Hooke's atom, between two solvable couplings

Two electrons in ℝ³ have H = ½(p₁² + p₂² + r₁² + r₂²) + V in oscillator units, with V = 12/r at distance r. In atomic units that is ω = 1/144. E is the lowest level with relative angular momentum 2 (a singlet) and an unexcited centre of mass.

Bounds are rounded outwards (lower ones down, upper ones up), and λ's fraction of the way between the solvable couplings is rounded down. Relative errors come from the printed numbers.

Write the state as f(r) times the free r² exp(−r²/4). On f, H = 5 + K + V, and means ⟨…⟩ have the weight r⁶ exp(−r²/2). Here Krᵏ = k rᵏ − k(k + 5) rᵏ⁻². With V = λ/r and ε = E − 5, f = Σcₖrᵏ needs k(k + 5)cₖ = λcₖ₋₁ + (k − 2 − ε)cₖ₋₂, with c₀ = 1.

To end at degree 4 the series needs ε = 4, and then c₁ = (1/6)λ, c₂ = −2/7 + (1/84)λ², c₃ = −(11/336)λ + (1/2016)λ³, c₄ = 1/63 − (19/12096)λ² + (1/72576)λ⁴ and c₅ = (7/7200)λ − (1/24192)λ³ + (1/3628800)λ⁵. The largest zero of c₅, λ² = 75 + √2097, λ ≈ 10.99059, gives the nodeless ground state f ≈ 1 + 1.832r + 1.152r² + 0.2987r³ + 0.02718r⁴.

To end at degree 5 the series needs ε = 5, and then c₁ = (1/6)λ, c₂ = −5/14 + (1/84)λ², c₃ = −(43/1008)λ + (1/2016)λ³, c₄ = 5/168 − (79/36288)λ² + (1/72576)λ⁴, c₅ = (29/12600)λ − (23/362880)λ³ + (1/3628800)λ⁵ and c₆ = −5/11088 + (4063/59875200)λ² − (1/855360)λ⁴ + (1/239500800)λ⁶. The largest zero of c₆, λ ≈ 14.22338, gives likewise f ≈ 1 + 2.371r + 2.051r² + 0.8206r³ + 0.1533r⁴ + 0.01078r⁵.

ε(λ) is concave, being a minimum of linear functions, and λ = 12 lies at least 0.31224 of the way from 10.99059 to 14.22338, so ε ≥ 4 + 0.31224 ≥ 4.3122. The two exact states, used as trial states, give the tangents 4 + 1.00941 × 0.318574 ≤ 4.3216 and 5 − 2.22338 × 0.300700 ≤ 4.3315, whose slopes are their means of 1/r. The chord can be rescaled. Give the first problem 0.69 of the relative kinetic energy and 0.681 of the trap, and the second the rest. They use 10.99059(0.69³ × 0.681)^¼ + 14.22338(0.31³ × 0.319)^¼ ≈ 11.9996 of λ, so ε ≥ (15/2)√(0.69 × 0.681) + (17/2)√(0.31 × 0.319) − 7/2 ≥ 4.3141.

At λ = 12 itself, take ε = 4.309, the best from a scan, and stop at degree 5, working with exact coefficients and rounding only for display:
f ≈ 1 + 2r + 1.4065r² + 0.4275r³ + 0.052289r⁴ + 0.0013573r⁵
(K + V − 4.309)f ≈ 0.0001307r⁴ + 0.0009379r⁵.
Both are positive, so Barta gives ε ≥ 4.309.
With 4.368 and degree 4:
f ≈ 1 + 2r + 1.4023r² + 0.42048r³ + 0.047919r⁴
(K + V − 4.368)f ≈ −0.0001775r³ − 0.01763r⁴.
Their signs differ everywhere, so the mean energy is lower and ε ≤ 4.368.

⟨Krᵏ⟩ = 0 and ⟨r⟩ = μ = (16/5)√(2/π) ≈ 2.553231 give ⟨r²⟩ = 7, ⟨r³⟩ = 8μ, ⟨r⁴⟩ = 63, ⟨r⁵⟩ = 80μ, ⟨r⁶⟩ = 693, ⟨r⁷⟩ = 960μ and ⟨r⁸⟩ = 9009, and so on. So Barta's unrounded f has ⟨f²⟩ ≈ 1110.6, mean 4.309 + 0.00953137 and variance 2.390×10⁻⁵. The series ends at degree 6 with one change of sign at λ ≈ 11.52, where the second level is therefore at least 6, and it rises with λ, so Temple subtracts 2.390×10⁻⁵/(6 − 4.31853137).

Against the estimate ε ≈ 4.31851832 from 14 powers:
method | ε | relative error
chord | ≥ 4.3122 | 0.15%
rescaled chord | ≥ 4.3141 | 0.10%
series of degree 5 | ≥ 4.309 | 0.22%
Temple | ≥ 4.3185171 | 2.8×10⁻⁵%
better tangent | ≤ 4.3216 | 0.071%
series of degree 4 | ≤ 4.368 | 1.1%
mean of Barta's f | ≤ 4.318532 | 0.00032%
Hence 9.3185171 ≤ E ≤ 9.318532.